# A lower bound from sets of anticommuting Pauli strings: 3 electrons in 3 orbitals of Si₄⁻ as a flat three-armed star with edges of 2.05 Å

Si₄⁻, as a flat three-armed star (centre last) with edges of 2.05 Å. It lies in the xz plane. We keep 3 electrons in 3 localized ROHF/6-31G orbitals of the doublet, and freeze the other 54. Filled in the mean field: 1 = sp(Si2). Half filled: 2 = p(Si2) + p(Si3). Empty: 3 = px(Si1) − p(Si2) − p(Si3). Only the repulsion integrals that round to at least 20 millihartree in size are kept, and the mean field of the others is included in h.

H = Σ h_pq E_pq + ½ Σ (pq|rs) (E_pq E_rs − δ_qr E_ps), where E_pq = a†_p↑ a_q↑ + a†_p↓ a_q↓. It is defined by these rounded integrals, in units of 5 millihartree, with h_pq = h_qp and (pq|rs) = (qp|rs) = (rs|pq). Any others are zero.
h11 = −182, h22 = −97, h33 = −78, h23 = 28
(11|11) = 86, (11|22) = 44, (11|33) = 41, (22|22) = 45, (22|33) = 43, (33|33) = 46
(12|12) = 5, (13|13) = 5, (23|23) = 12
(11|23) = −16
(12|13) = −5

Proved bounds are rounded outwards, and the gaps between them come from the printed numbers. Means, estimates and other approximate numbers below are rounded one at a time, so a list of them can miss its exact total in the last digit, and one that shows as zero may just be small. The bounds and gains that are used to compare choices come from unrounded coefficients, so a proof with rounded ones can differ from them. Choices that are combined are tuned again together, so their gains do not simply add.

The aim is to bound the lowest energy E with two up and one down electron from below, mainly by using which terms of H anticommute.

## Pauli strings

Give each spin orbital a qubit, and write a string as its 3 up qubits, a dot and its 3 down qubits. The Jordan–Wigner mapping turns an occupation into (1 − Z)/2, and a hop a†_p a_q + a†_q a_p into (XZ…ZX + YZ…ZY)/2, running from p to q. With fixed numbers of up and down electrons, exchanging X and Y in a half that has an even number of each, as all of ours do, leaves a string's mean unchanged. So we may add up the coefficients of such equivalent strings, and later use whichever of them is convenient. Then E is the mean, in the ground state, of
−195.75 + 29.5 ZII·III − 2 IZI·III − 10.25 IIZ·III + 29.5 III·ZII − 2 III·IZI − 10.25 III·IIZ + 9.75 ZZI·III + 9 ZIZ·III + 21.5 ZII·ZII + 11 ZII·IZI + 10.25 ZII·IIZ + 7.75 IZZ·III + 11 IZI·ZII + 11.25 IZI·IZI + 10.75 IZI·IIZ + 10.25 IIZ·ZII + 10.75 IIZ·IZI + 11.5 IIZ·IIZ + 9.75 III·ZZI + 9 III·ZIZ + 7.75 III·IZZ + 14.5 IXX·III + 5.5 ZXX·III + 8 IXX·ZII + 14.5 III·IXX + 8 ZII·IXX + 5.5 III·ZXX + 5 XXI·XXI − 5 XXI·XZX − 5 XZX·XXI + 5 XZX·XZX + 12 IXX·IXX

Each string P has P² = 1, so 1 ± P = (1 ± P)²/2 is a square. Bounding every string by itself gives E ≥ −195.75 − 332.75 = −528.5.

## A trial state

H is small enough to diagonalize numerically, so we use the ground state and its energy to choose a short trial state, allowing up to nine configurations and 36 determinants in all. For an upper bound, mix these configurations, where |2↑0⟩ means a†_1↑ a†_1↓ a†_2↑ acting on the vacuum, and so on:
φ1 = |2↑0⟩
φ2 = |02↑⟩
The determinant |2↑0⟩ has the energy −2·182 − 97 + 86 + 2·44 − 5 = −292. By the Slater–Condon rules, the lower triangle of ⟨φi|H + 292|φj⟩ is
φ1: 0
φ2: 5, 139
Take ψ = 20 φ1 − φ2. Then ⟨ψ|H + 292|ψ⟩ = −61 and ⟨ψ|ψ⟩ = 401, so E ≤ −292 − 61/401 ≤ −292.15.

## Using the numbers of electrons

A term c P wastes |c| + c ⟨P⟩, which we work out, like the later slacks and sums of squares, from unrounded means. In ψ, the strings with only Z waste about 148.8, because they can't all take their best signs at once, and the others waste 87.5. But the numbers of electrons are fixed, so
M↑ = 1 + ZII·III + IZI·III + IIZ·III
M↓ = −1 + III·ZII + III·IZI + III·IIZ
are zero. So we can add ½ (M B + B M) for any B, which is the product M B without the pairs of strings that anticommute. Each string in B adds its coefficient to all its products with a single Z, so it can reduce several of them at once. We can also subtract a product (1 ± P)(1 ± P′) of commuting strings, which is a square, and wastes little if one factor nearly vanishes in ψ. We let B have a constant, each single Z and each hop with a nonzero (pq|rr), and allow every product in which P and P′ are single Z, or are ZZ that share a Z. We expect good multiples to cancel the strings whose signs are wrong for ψ, and to leave large ones with the right sign, as the next step will need those. To find the multiples, we don't use ψ, but look ahead, and tune them for a high bound together with sets of anticommuting strings of any size, with a small penalty on the products. We keep those multiples throughout, though others may suit single strings or pairs better. With multiples that were tuned numerically, together with anticommuting sets, adding
M↑ (3 − 9 ZII·III − 0.75 IZI·III + 1.75 IIZ·III − 6.5 III·ZII − 6.75 III·IZI − 6.25 III·IIZ − 5.5 IXX·III) + M↓ (−9.75 − 4 ZII·III − 4.5 IZI·III − 4 IIZ·III + 2.25 III·ZII − 3.25 III·IZI − 4.5 III·IIZ)
and subtracting
10.75(1 + ZII·III)(1 + III·ZII) + 0.25(1 − IIZ·III)(1 + III·ZII) + 1.25(1 − IIZ·III)(1 − III·IIZ) + 0.25(1 + ZII·ZII)(1 + ZII·IZI)
leaves the constant −209 and these strings.

| string | coefficient | mean in ψ |
| --- | --- | --- |
| ZII·III | 16.75 | −1.00 |
| IZI·III | 4.75 | −1.00 |
| III·IZI | −15.25 | 1.00 |
| III·IIZ | −20.5 | 1.00 |
| ZIZ·III | 1.75 | −1.00 |
| IZZ·III | 8.75 | −1.00 |
| III·ZZI | 8.5 | −1.00 |
| III·ZIZ | 6.75 | −1.00 |
| IXX·III | 9 | 0.00 |
| IXX·ZII | 8 | 0.00 |
| III·IXX | 14.5 | 0.00 |
| ZII·IXX | 8 | 0.00 |
| III·ZXX | 5.5 | 0.00 |
| XXI·XXI | 5 | 0.00 |
| XXI·XZX | −5 | 0.00 |
| XZX·XXI | −5 | 0.10 |
| XZX·XZX | 5 | 0.00 |
| IXX·IXX | 12 | 0.00 |

The products waste about 0.1. Now the strings with only Z waste about 0.2 and the others 76.5, and bounding each by itself gives E ≥ −209 − 160 = −369.

## Pairs of anticommuting strings

Two strings anticommute when the number of places at which they have different letters, neither of them I, is odd. If all the strings in A = Σ c P anticommute with each other, their cross terms cancel and A² = Σ c². So for any r ≥ √(Σ c²), r + A ≥ (r + A)²/2r ≥ 0, and the whole set costs r in place of Σ |c|. We take r to be that root, rounded up. A small term x that joins a large term z then adds only about x²/2z. So we expect a string whose mean is small to do best with a partner that is large and already has the right sign. A large string can be divided among several sets, and it is best divided in proportion to the sizes of its partners.

Searching numerically through the 72 inequivalent pairs for the best bound, and then dropping any that add little, gives these.

| set | r | slack in ψ |
| --- | --- | --- |
| 4.75 IZI·III + 5.8 IXX·ZII | 7.5 | 2.75 |
| 1.75 ZIZ·III + 2.2 IXX·ZII | 2.82 | 1.07 |
| −20.5 III·IIZ + 14.5 III·IXX | 25.11 | 4.61 |
| 8.5 III·ZZI + 8 ZII·IXX | 11.68 | 3.18 |
| 6.75 III·ZIZ + 5.5 III·ZXX | 8.71 | 1.99 |
| 9 IXX·III + 5 YYI·XXI | 10.3 | 10.30 |
| 8.75 IZZ·III − 5 XXI·XZX | 10.08 | 1.37 |
| 8.4 ZII·III − 5 XZX·YYI | 9.78 | 0.92 |
| 8.35 ZII·III + 5 XZX·YZY | 9.74 | 1.43 |
| −15.25 III·IZI + 12 IXX·IYY | 19.41 | 4.24 |

Hence E ≥ −209 − 7.5 − 2.82 − 25.11 − 11.68 − 8.71 − 10.3 − 10.08 − 9.78 − 9.74 − 19.41 = −324.13.

## Larger sets

The same square shows that the means of anticommuting strings obey the uncertainty relation Σ ⟨P⟩² ≤ 1. The bound above, with its best shares, would be reached if each string had the mean −c/r of its set, or ±1 outside any set. A larger set can help only if those means break the relation. Repeat the numerical search, with sets of any size. Its result includes seven larger sets. The table has the three with the largest r, and for comparison four random sets, cut to their three largest strings. The last column is what each would add alone to the pairs' bound (computed, not proved).

| source | strings | means that reach the bound | their sum of squares | the same sum in ψ | gain |
| --- | --- | --- | --- | --- | --- |
| the search | III·IIZ, XXI·XZX, XZX·YZY, IXX·IXX | 0.82, 0.50, −0.51, −0.62 | 1.56 | 1.00 | 0.9 |
| the search | III·IZI, III·IXX, XXI·YYI, XZX·YYI | 0.79, −0.58, −0.49, 0.51 | 1.45 | 1.00 | 0.6 |
| the search | III·ZZI, ZII·IXX, XXI·YZY, XZX·YZY | −0.73, −0.69, 0.50, −0.51 | 1.51 | 1.00 | 1.8 |
| random | IZZ·III, XXI·XXI, XXI·XZX | −0.87, −0.49, 0.50 | 1.24 | 0.99 | 0.7 |
| random | III·ZZI, XXI·XZX, IXX·IXX | −0.73, 0.50, −0.62 | 1.16 | 1.00 | 0.1 |
| random | IXX·III, YYI·XZX, XZX·XXI | −0.87, 0.50, 0.51 | 1.27 | 0.01 | 0.2 |
| random | III·ZXX, XXI·XXI, XZX·YZY | −0.63, −0.49, −0.51 | 0.90 | 0.00 | 0.0 |

In full, that search gives these sets.

| set | r | slack in ψ |
| --- | --- | --- |
| 1.75 ZIZ·III + 8 IXX·ZII + 0.9 XXI·XXI − 0.7 XXI·XZX | 8.27 | 6.52 |
| 4.75 IZI·III + 9 IXX·III + 1.1 YYI·XXI − 0.9 YYI·XZX | 10.28 | 5.53 |
| 6.75 III·ZIZ + 5.5 III·ZXX + 0.9 XXI·XXI − 1.6 XZX·XXI | 8.9 | 2.02 |
| −15.25 III·IZI + 11.4 III·IXX + 2.1 XXI·YYI − 3.4 XZX·YYI | 19.46 | 3.95 |
| −4.2 III·IIZ + 3.1 III·IXX − 0.5 XXI·XZX + 0.7 XZX·XZX | 5.3 | 1.10 |
| 8.5 III·ZZI + 8 ZII·IXX − 1.1 XXI·YZY + 1.6 XZX·YZY | 11.84 | 3.34 |
| −16.3 III·IIZ − 1.8 XXI·XZX + 2.7 XZX·YZY + 12 IXX·IXX | 20.5 | 4.20 |

That leaves, outside any set,
16.75 ZII·III + 8.75 IZZ·III
whose sizes add up to 25.5, with a slack of about 0.13 in ψ.
Hence E ≥ −209 − 8.27 − 10.28 − 8.9 − 19.46 − 5.3 − 11.84 − 20.5 − 25.5 = −319.05.

## Result

So −319.05 ≤ E ≤ −292.15 is proved for this Hamiltonian. The window is 26.90 wide (about 135 millihartree). Diagonalizing in floating point gives E ≈ −292.44, which isn't part of the proof.

# The same method for 3 electrons in 3 orbitals of Si₄⁻ as a flat three-armed star with edges of 2.50 Å

Si₄⁻, as a flat three-armed star (centre last) with edges of 2.50 Å. It lies in the xz plane. We keep 3 electrons in 3 localized ROHF/6-31G orbitals of the doublet, and freeze the other 54. Filled in the mean field: 1 = s(Si2). Half filled: 2 = p(Si2) + p(Si3). Empty: 3 = px(Si1) − p(Si2) − p(Si3). Only the repulsion integrals that round to at least 20 millihartree in size are kept, and the mean field of the others is included in h.

H = Σ h_pq E_pq + ½ Σ (pq|rs) (E_pq E_rs − δ_qr E_ps), where E_pq = a†_p↑ a_q↑ + a†_p↓ a_q↓. It is defined by these rounded integrals, in units of 5 millihartree, with h_pq = h_qp and (pq|rs) = (qp|rs) = (rs|pq). Any others are zero.
h11 = −195, h22 = −94, h33 = −86, h23 = 35
(11|11) = 85, (11|22) = 43, (11|33) = 43, (22|22) = 43, (22|33) = 42, (33|33) = 43
(12|12) = 6, (13|13) = 6, (23|23) = 17
(11|23) = −21
(12|13) = −6

The aim is to bound the lowest energy E with two up and one down electron from below, mainly by using which terms of H anticommute.

## Pauli strings

Give each spin orbital a qubit, and write a string as its 3 up qubits, a dot and its 3 down qubits. With fixed numbers of up and down electrons, exchanging X and Y in a half that has an even number of each, as all of ours do, leaves a string's mean unchanged. So we may add up the coefficients of such equivalent strings, and later use whichever of them is convenient. Then E is the mean, in the ground state, of
−218.75 + 36.25 ZII·III − 0.5 IZI·III − 4.5 IIZ·III + 36.25 III·ZII − 0.5 III·IZI − 4.5 III·IIZ + 9.25 ZZI·III + 9.25 ZIZ·III + 21.25 ZII·ZII + 10.75 ZII·IZI + 10.75 ZII·IIZ + 6.25 IZZ·III + 10.75 IZI·ZII + 10.75 IZI·IZI + 10.5 IZI·IIZ + 10.75 IIZ·ZII + 10.5 IIZ·IZI + 10.75 IIZ·IIZ + 9.25 III·ZZI + 9.25 III·ZIZ + 6.25 III·IZZ + 17 IXX·III + 7.5 ZXX·III + 10.5 IXX·ZII + 17 III·IXX + 10.5 ZII·IXX + 7.5 III·ZXX + 6 XXI·XXI − 6 XXI·XZX − 6 XZX·XXI + 6 XZX·XZX + 17 IXX·IXX

Bounding every string by itself gives E ≥ −218.75 − 349.75 = −568.5.

## A trial state

H is small enough to diagonalize numerically, so we use the ground state and its energy to choose a short trial state, allowing up to nine configurations and 36 determinants in all. For an upper bound, mix these configurations, where |2↑0⟩ means a†_1↑ a†_1↓ a†_2↑ acting on the vacuum, and so on:
φ1 = |2↑0⟩
φ2 = |02↑⟩
φ3 = |0↑2⟩
The determinant |2↑0⟩ has the energy −2·195 − 94 + 85 + 2·43 − 6 = −319. By the Slater–Condon rules, the lower triangle of ⟨φi|H + 319|φj⟩ is
φ1: 0
φ2: 6, 155
φ3: 6, −35, 163
Take ψ = 20 φ1 − φ2 − φ3. Then ⟨ψ|H + 319|ψ⟩ = −232 and ⟨ψ|ψ⟩ = 402, so E ≤ −319 − 232/402 ≤ −319.57.

## Using the numbers of electrons

A term c P wastes |c| + c ⟨P⟩, which we work out, like the later slacks and sums of squares, from unrounded means. In ψ, the strings with only Z waste about 139.3, because they can't all take their best signs at once, and the others waste 109.6. But the numbers of electrons are fixed, so
M↑ = 1 + ZII·III + IZI·III + IIZ·III
M↓ = −1 + III·ZII + III·IZI + III·IIZ
are zero. So we can add ½ (M B + B M) for any B, which is the product M B without the pairs of strings that anticommute. With multiples that were tuned numerically, together with anticommuting sets, adding
M↑ (1 − 8.75 ZII·III − 0.5 IZI·III + 0.5 IIZ·III − 8.5 III·ZII − 8.25 III·IZI − 8.25 III·IIZ − 7.5 IXX·III) + M↓ (−14.75 − 2.5 ZII·III − 2.25 IZI·III − 2.25 IIZ·III + 2.75 III·ZII − 2.75 III·IZI − 3.5 III·IIZ)
and subtracting
10.25(1 + ZII·III)(1 + III·ZII) + 0.25(1 − IIZ·III)(1 − III·IIZ)
leaves the constant −225.75 and these strings.

| string | coefficient | mean in ψ |
| --- | --- | --- |
| ZII·III | 20.75 | −0.99 |
| IZI·III | 2.25 | −1.00 |
| IIZ·III | −0.5 | 0.99 |
| III·IZI | −20.75 | 1.00 |
| III·IIZ | −23.75 | 1.00 |
| ZIZ·III | 1 | −1.00 |
| IZZ·III | 6.25 | −0.99 |
| IZI·IZI | 0.25 | −1.00 |
| III·ZZI | 9.25 | −1.00 |
| III·ZIZ | 8.5 | −1.00 |
| IXX·III | 9.5 | 0.00 |
| IXX·ZII | 10.5 | 0.00 |
| III·IXX | 17 | 0.00 |
| ZII·IXX | 10.5 | 0.00 |
| III·ZXX | 7.5 | 0.00 |
| XXI·XXI | 6 | 0.00 |
| XXI·XZX | −6 | 0.00 |
| XZX·XXI | −6 | 0.10 |
| XZX·XZX | 6 | −0.10 |
| IXX·IXX | 17 | 0.00 |

The products waste about 0.2. Now the strings with only Z waste about 0.6 and the others 94.6, and bounding each by itself gives E ≥ −225.75 − 189.25 = −415.

## Pairs of anticommuting strings

Searching numerically through the 84 inequivalent pairs for the best bound, and then dropping any that add little, gives these.

| set | r | slack in ψ |
| --- | --- | --- |
| 2.25 IZI·III + 4.6 IXX·ZII | 5.13 | 2.88 |
| −20.75 III·IZI + 17 III·IXX | 26.83 | 6.10 |
| −12.45 III·IIZ + 10.5 ZII·IXX | 16.29 | 3.85 |
| −8.9 III·IIZ + 7.5 III·ZXX | 11.64 | 2.75 |
| 9.5 IXX·III + 6 YYI·XXI | 11.24 | 11.24 |
| 6.25 IZZ·III − 3.1 XXI·XZX | 6.98 | 0.79 |
| 5.9 IXX·ZII − 2.9 XXI·XZX | 6.58 | 6.58 |
| 10.4 ZII·III − 6 XZX·YYI | 12.01 | 1.12 |
| 10.35 ZII·III + 6 XZX·YZY | 11.97 | 1.13 |
| −2.4 III·IIZ + 2 IXX·IXX | 3.13 | 0.74 |
| 9.25 III·ZZI + 7.8 IXX·IXX | 12.1 | 2.90 |
| 8.5 III·ZIZ + 7.2 IXX·IYY | 11.14 | 2.68 |

That leaves, outside any set,
−0.5 IIZ·III + ZIZ·III + 0.25 IZI·IZI
whose sizes add up to 1.75, with a slack of about 0.01 in ψ.
Hence E ≥ −225.75 − 5.13 − 26.83 − 16.29 − 11.64 − 11.24 − 6.98 − 6.58 − 12.01 − 11.97 − 3.13 − 12.1 − 11.14 − 1.75 = −362.54.

## Larger sets

Repeat the numerical search, with sets of any size. Its result includes ten larger sets. The table has the three with the largest r, and for comparison four random sets, cut to their three largest strings. The last column is what each would add alone to the pairs' bound (computed, not proved).

| source | strings | means that reach the bound | their sum of squares | the same sum in ψ | gain |
| --- | --- | --- | --- | --- | --- |
| the search | III·IIZ, III·IXX, XXI·XZX, XZX·XZX | 0.76, −0.63, 0.44, −0.50 | 1.43 | 1.00 | 0.9 |
| the search | ZII·III, XXI·XXI, XXI·XZX, XZX·YYI, XZX·YZY | −0.87, −0.53, 0.44, 0.50, −0.50 | 1.73 | 1.00 | 3.8 |
| the search | III·IZI, ZII·IXX, XXI·XXI, XZX·XXI | 0.77, −0.64, −0.53, 0.50 | 1.55 | 1.00 | 1.2 |
| random | III·ZZI, ZII·IXX, XXI·YZY | −0.76, −0.64, 0.44 | 1.20 | 0.99 | 0.8 |
| random | IXX·III, YYI·XZX, XZX·XXI | −0.85, 0.44, 0.50 | 1.16 | 0.01 | 0.1 |
| random | IXX·ZII, XXI·XXI, XXI·XZX | −0.90, −0.53, 0.44 | 1.29 | 0.00 | 0.7 |
| random | III·IXX, XXI·YYI, XZX·XZX | −0.63, −0.53, −0.50 | 0.94 | 0.01 | 0.0 |

In full, that search gives these sets.

| set | r | slack in ψ |
| --- | --- | --- |
| 2.25 IZI·III + 7.3 IXX·ZII + 0.6 XXI·XXI − 0.6 XXI·XZX | 7.69 | 5.44 |
| ZIZ·III + 3.2 IXX·ZII + 0.3 XXI·XXI − 0.3 XXI·XZX | 3.38 | 2.38 |
| −12.15 III·IZI + 10.5 ZII·IXX + 1.3 XXI·XXI − 1.5 XZX·XXI | 16.19 | 3.90 |
| −8.6 III·IZI + 7.5 III·ZXX + 0.9 XXI·XXI − XZX·XXI | 11.49 | 2.80 |
| −20.75 III·IIZ + 17 III·IXX − 1.8 XXI·XZX + 2.4 XZX·XZX | 27 | 6.03 |
| 20.75 ZII·III + 1.5 XXI·XXI − 1.6 XXI·XZX − 1.9 XZX·YYI + 1.8 XZX·YZY | 21.03 | 0.12 |
| 6.25 IZZ·III + 0.5 XXI·XXI − 0.5 XXI·XZX − 0.6 XZX·YYI + 0.5 XZX·YZY | 6.34 | 0.04 |
| −3 III·IIZ − 0.3 XXI·XZX + 0.3 XZX·YZY + 2.5 IXX·IXX | 3.93 | 0.92 |
| 9.25 III·ZZI − 0.9 XXI·XZX + XZX·YZY + 7.5 IXX·IXX | 11.99 | 2.69 |
| 8.5 III·ZIZ + 0.9 XXI·XXI − XZX·YYI + 7 IXX·IYY | 11.1 | 2.54 |

That leaves, outside any set,
−0.5 IIZ·III + 0.25 IZI·IZI + 9.5 IXX·III
whose sizes add up to 10.25, with a slack of about 9.51 in ψ.
Hence E ≥ −225.75 − 7.69 − 3.38 − 16.19 − 11.49 − 27 − 21.03 − 6.34 − 3.93 − 11.99 − 11.1 − 10.25 = −356.14.

## Result

So −356.14 ≤ E ≤ −319.57 is proved for this Hamiltonian. The window is 36.57 wide (about 183 millihartree). Diagonalizing in floating point gives E ≈ −319.88, which isn't part of the proof.

# The same method for 4 electrons in 4 orbitals of BeGe at 2.04 Å

BeGe, with its nuclei 2.04 Å apart along z. We keep 4 electrons in 4 localized ROHF/def2-TZVP orbitals of the triplet, and freeze the other 32. Filled in the mean field: 1 = σ(Be–Ge). Half filled: 2 = πx(Be–Ge), 3 = πy(Be–Ge). Empty: 4 = pz(Be). Only the repulsion integrals that round to at least 30 millihartree in size are kept, and the mean field of the others is included in h.

H = Σ h_pq E_pq + ½ Σ (pq|rs) (E_pq E_rs − δ_qr E_ps), where E_pq = a†_p↑ a_q↑ + a†_p↓ a_q↓. It is defined by these rounded integrals, in units of 10 millihartree, with h_pq = h_qp and (pq|rs) = (qp|rs) = (rs|pq). Any others are zero.
h11 = −141, h22 = −111, h33 = −111, h44 = −96, h14 = −12
(11|11) = 40, (11|22) = 30, (11|33) = 30, (11|44) = 33, (22|22) = 31, (22|33) = 28, (22|44) = 23, (33|33) = 31, (33|44) = 23, (44|44) = 40
(12|12) = 4, (13|13) = 4, (14|14) = 5
(11|14) = 5, (22|14) = 4, (33|14) = 4

The aim is to bound the lowest energy E with three up and one down electron from below, mainly by using which terms of H anticommute.

## Pauli strings

Give each spin orbital a qubit, and write a string as its 4 up qubits, a dot and its 4 down qubits. With fixed numbers of up and down electrons, exchanging X and Y in a half that has an even number of each, as all of ours do, leaves a string's mean unchanged. So we may add up the coefficients of such equivalent strings, and later use whichever of them is convenient. Then E is the mean, in the ground state, of
−263 + 17.25 ZIII·IIII + 8.25 IZII·IIII + 8.25 IIZI·IIII − 0.25 IIIZ·IIII + 17.25 IIII·ZIII + 8.25 IIII·IZII + 8.25 IIII·IIZI − 0.25 IIII·IIIZ + 6.5 ZZII·IIII + 6.5 ZIZI·IIII + 7 ZIIZ·IIII + 10 ZIII·ZIII + 7.5 ZIII·IZII + 7.5 ZIII·IIZI + 8.25 ZIII·IIIZ + 7 IZZI·IIII + 5.75 IZIZ·IIII + 7.5 IZII·ZIII + 7.75 IZII·IZII + 7 IZII·IIZI + 5.75 IZII·IIIZ + 5.75 IIZZ·IIII + 7.5 IIZI·ZIII + 7 IIZI·IZII + 7.75 IIZI·IIZI + 5.75 IIZI·IIIZ + 8.25 IIIZ·ZIII + 5.75 IIIZ·IZII + 5.75 IIIZ·IIZI + 10 IIIZ·IIIZ + 6.5 IIII·ZZII + 6.5 IIII·ZIZI + 7 IIII·ZIIZ + 7 IIII·IZZI + 5.75 IIII·IZIZ + 5.75 IIII·IIZZ − 2 XZIX·IIII − 2 XIZX·IIII − 1.5 XZZX·IIII − 2.5 XZZX·ZIII − 2 XZZX·IZII − 2 XZZX·IIZI − 2 IIII·XZIX − 2 IIII·XIZX − 1.5 IIII·XZZX − 2.5 ZIII·XZZX − 2 IZII·XZZX − 2 IIZI·XZZX + 4 XXII·XXII + 4 XZXI·XZXI + 5 XZZX·XZZX

Bounding every string by itself gives E ≥ −263 − 301 = −564.

## A trial state

H is small enough to diagonalize numerically, so we use the ground state and its energy to choose a short trial state, allowing up to nine configurations and 36 determinants in all. For an upper bound, mix these configurations, where |2↑↑0⟩ means a†_1↑ a†_1↓ a†_2↑ a†_3↑ acting on the vacuum, and so on:
φ1 = |2↑↑0⟩
φ2 = |0↑↑2⟩
The determinant |2↑↑0⟩ has the energy −2·141 − 111 − 111 + 40 + 2·30 + 2·30 + 28 − 4 − 4 = −324. By the Slater–Condon rules, the lower triangle of ⟨φi|H + 324|φj⟩ is
φ1: 0
φ2: 5, 70
Take ψ = 20 φ1 − φ2. Then ⟨ψ|H + 324|ψ⟩ = −130 and ⟨ψ|ψ⟩ = 401, so E ≤ −324 − 130/401 ≤ −324.32.

## Using the numbers of electrons

A term c P wastes |c| + c ⟨P⟩, which we work out, like the later slacks and sums of squares, from unrounded means. In ψ, the strings with only Z waste about 203.2, because they can't all take their best signs at once, and the others waste 36.5. But the numbers of electrons are fixed, so
M↑ = 2 + ZIII·IIII + IZII·IIII + IIZI·IIII + IIIZ·IIII
M↓ = −2 + IIII·ZIII + IIII·IZII + IIII·IIZI + IIII·IIIZ
are zero. So we can add ½ (M B + B M) for any B, which is the product M B without the pairs of strings that anticommute. With multiples that were tuned numerically, together with anticommuting sets, adding
M↑ (−0.25 − 2.75 ZIII·IIII − 3.75 IZII·IIII − 3.75 IIZI·IIII − 2 IIIZ·IIII − 7.75 IIII·ZIII − 5.25 IIII·IZII − 5.25 IIII·IIZI − 6 IIII·IIIZ + 2 XZZX·IIII + 2 IIII·XZZX) + M↓ (−4.75 − 2.25 ZIII·IIII + 0.25 IZII·IIII + 0.25 IIZI·IIII − 0.5 IIIZ·IIII − 3 IIII·ZIII − 3.5 IIII·IZII − 3.5 IIII·IIZI − 4 IIII·IIIZ + 1.25 XZZX·IIII + 1.25 IIII·XZZX)
and subtracting
3.5(1 − IIIZ·IIII)(1 − IIII·IIIZ)
leaves the constant −283.75 and these strings.

| string | coefficient | mean in ψ |
| --- | --- | --- |
| ZIII·IIII | 16 | −1.00 |
| IIII·ZIII | 3 | −1.00 |
| IIII·IIIZ | −5.5 | 1.00 |
| ZIIZ·IIII | 2.25 | −1.00 |
| IZZI·IIII | −0.5 | 1.00 |
| IZII·IZII | 2.75 | −1.00 |
| IZII·IIZI | 2 | −1.00 |
| IIZI·IZII | 2 | −1.00 |
| IIZI·IIZI | 2.75 | −1.00 |
| IIII·IZIZ | −1.75 | 1.00 |
| IIII·IIZZ | −1.75 | 1.00 |
| XZZX·ZIII | −1.25 | 0.00 |
| XZZX·IZII | −0.75 | 0.00 |
| XZZX·IIZI | −0.75 | 0.00 |
| XZZX·IIIZ | 1.25 | 0.00 |
| IIII·XZIX | −0.75 | 0.00 |
| IIII·XIZX | −0.75 | 0.00 |
| ZIII·XZZX | −0.5 | 0.00 |
| IIIZ·XZZX | 2 | 0.00 |
| XXII·XXII | 4 | 0.00 |
| XZXI·XZXI | 4 | 0.00 |
| XZZX·XZZX | 5 | −0.10 |

The product wastes about 0.0. Now the strings with only Z waste about 0.1 and the others 20.5, and bounding each by itself gives E ≥ −283.75 − 61.25 = −345.

## Pairs of anticommuting strings

Searching numerically through the 70 inequivalent pairs for the best bound, and then dropping any that add little, gives these.

| set | r | slack in ψ |
| --- | --- | --- |
| 2.1 ZIII·IIII − 1.25 XZZX·ZIII | 2.45 | 0.36 |
| 1.3 ZIII·IIII − 0.75 XZZX·IZII | 1.51 | 0.22 |
| 1.3 ZIII·IIII − 0.75 XZZX·IIZI | 1.51 | 0.22 |
| 2.1 ZIII·IIII + 1.25 XZZX·IIIZ | 2.45 | 0.36 |
| −0.65 IIII·IIZZ − 0.75 IIII·XZIX | 1 | 0.35 |
| −0.7 IIII·IIZZ − 0.75 IIII·XIZX | 1.03 | 0.33 |
| −0.4 IIII·IIZZ − 0.5 ZIII·XZZX | 0.65 | 0.25 |
| −3.4 IIII·IIIZ + 2 IIIZ·XZZX | 3.95 | 0.57 |
| 6.9 ZIII·IIII + 4 YYII·XXII | 7.98 | 1.11 |
| 2.25 ZIIZ·IIII + 1.3 XZXI·YZYI | 2.6 | 0.35 |
| 2 IZII·IIZI + 1.2 XZXI·YZYI | 2.34 | 0.34 |
| 2 IIZI·IZII + 1.2 XZXI·YZYI | 2.34 | 0.34 |
| 0.6 ZIII·IIII + 0.3 YZYI·YZYI | 0.68 | 0.08 |
| 1.7 ZIII·IIII + XZZX·XZZX | 1.98 | 0.19 |
| 3 IIII·ZIII + 1.8 XZZX·XZZX | 3.5 | 0.34 |
| −2.1 IIII·IIIZ + 1.2 XZZX·XZZX | 2.42 | 0.21 |
| −1.75 IIII·IZIZ + XZZX·XZZX | 2.02 | 0.18 |

That leaves, outside any set,
−0.5 IZZI·IIII + 2.75 IZII·IZII + 2.75 IIZI·IIZI
whose sizes add up to 6, with a slack of about 0.00 in ψ.
Hence E ≥ −283.75 − 2.45 − 1.51 − 1.51 − 2.45 − 1 − 1.03 − 0.65 − 3.95 − 7.98 − 2.6 − 2.34 − 2.34 − 0.68 − 1.98 − 3.5 − 2.42 − 2.02 − 6 = −330.16.

## Larger sets

Repeat the numerical search, with sets of any size. Its result includes eleven larger sets. The table has the three with the largest r, and for comparison four random sets, cut to their three largest strings. The last column is what each would add alone to the pairs' bound (computed, not proved).

| source | strings | means that reach the bound | their sum of squares | the same sum in ψ | gain |
| --- | --- | --- | --- | --- | --- |
| the search | IIII·IIIZ, IIIZ·XZZX, XZZX·XZZX | 0.86, −0.50, −0.50 | 1.25 | 1.00 | 0.6 |
| the search | ZIII·IIII, XZZX·ZIII, YZYI·XZXI, XZZX·XZZX | −0.86, 0.50, −0.50, −0.50 | 1.51 | 1.00 | 0.9 |
| the search | ZIII·IIII, XZZX·IIIZ, XZXI·XZXI, XZZX·YZZY | −0.86, −0.50, −0.50, −0.50 | 1.51 | 1.00 | 0.9 |
| random | ZIII·IIII, XXII·XXII, YZYI·XZXI | −0.86, −0.50, −0.50 | 1.25 | 0.99 | 0.6 |
| random | ZIII·IIII, YYII·XXII, YZYI·YZYI | −0.86, −0.50, −0.50 | 1.25 | 0.99 | 0.6 |
| random | IZZI·IIII, XXII·XXII, XZXI·YZYI | 1.00, −0.50, −0.50 | 1.51 | 1.00 | 0.1 |
| random | XZZX·ZIII, YYII·XXII, YZYI·YZYI | 0.50, −0.50, −0.50 | 0.76 | 0.00 | 0.0 |

In full, that search gives these sets.

| set | r | slack in ψ |
| --- | --- | --- |
| 1.5 IIII·ZIII − 0.75 IIII·XIZX + 0.4 XXII·YYII + 0.3 XZXI·XZXI | 1.75 | 0.26 |
| 3 ZIII·IIII − 0.75 XZZX·IZII + 0.8 YYII·XXII + 0.5 XZXI·XZXI | 3.24 | 0.25 |
| 2.25 ZIIZ·IIII + 0.6 XXII·XXII + 0.3 XZXI·YZYI | 2.35 | 0.10 |
| 2 IIZI·IZII + 0.5 XXII·XXII + 0.3 XZXI·YZYI | 2.09 | 0.09 |
| 1.5 IIII·ZIII − 0.75 IIII·XZIX + 0.4 XXII·XXII + 0.3 XZXI·YZYI | 1.75 | 0.26 |
| 3 ZIII·IIII − 0.75 XZZX·IIZI + 0.8 XXII·XXII + 0.5 YZYI·XZXI | 3.24 | 0.25 |
| −5.5 IIII·IIIZ + 1.5 IIIZ·XZZX + 1.4 XZZX·XZZX | 5.88 | 0.27 |
| −1.75 IIII·IIZZ − 0.5 ZIII·XZZX + 0.3 XZXI·YZYI + 0.5 XZZX·XZZX | 1.92 | 0.13 |
| 5 ZIII·IIII − 1.25 XZZX·ZIII + 0.8 YZYI·XZXI + 1.3 XZZX·XZZX | 5.38 | 0.28 |
| −1.75 IIII·IZIZ + 0.5 IIIZ·XZZX + 0.5 XXII·XXII + 0.5 XZZX·YZZY | 1.96 | 0.17 |
| 5 ZIII·IIII + 1.25 XZZX·IIIZ + 0.7 XZXI·XZXI + 1.3 XZZX·YZZY | 5.37 | 0.27 |

That leaves, outside any set,
−0.5 IZZI·IIII + 2.75 IZII·IZII + 2 IZII·IIZI + 2.75 IIZI·IIZI
whose sizes add up to 8, with a slack of about 0.00 in ψ.
Hence E ≥ −283.75 − 1.75 − 3.24 − 2.35 − 2.09 − 1.75 − 3.24 − 5.88 − 1.92 − 5.38 − 1.96 − 5.37 − 8 = −326.68.

## Result

So −326.68 ≤ E ≤ −324.32 is proved for this Hamiltonian. The window is 2.36 wide (about 24 millihartree). Diagonalizing in floating point gives E ≈ −324.46, which isn't part of the proof.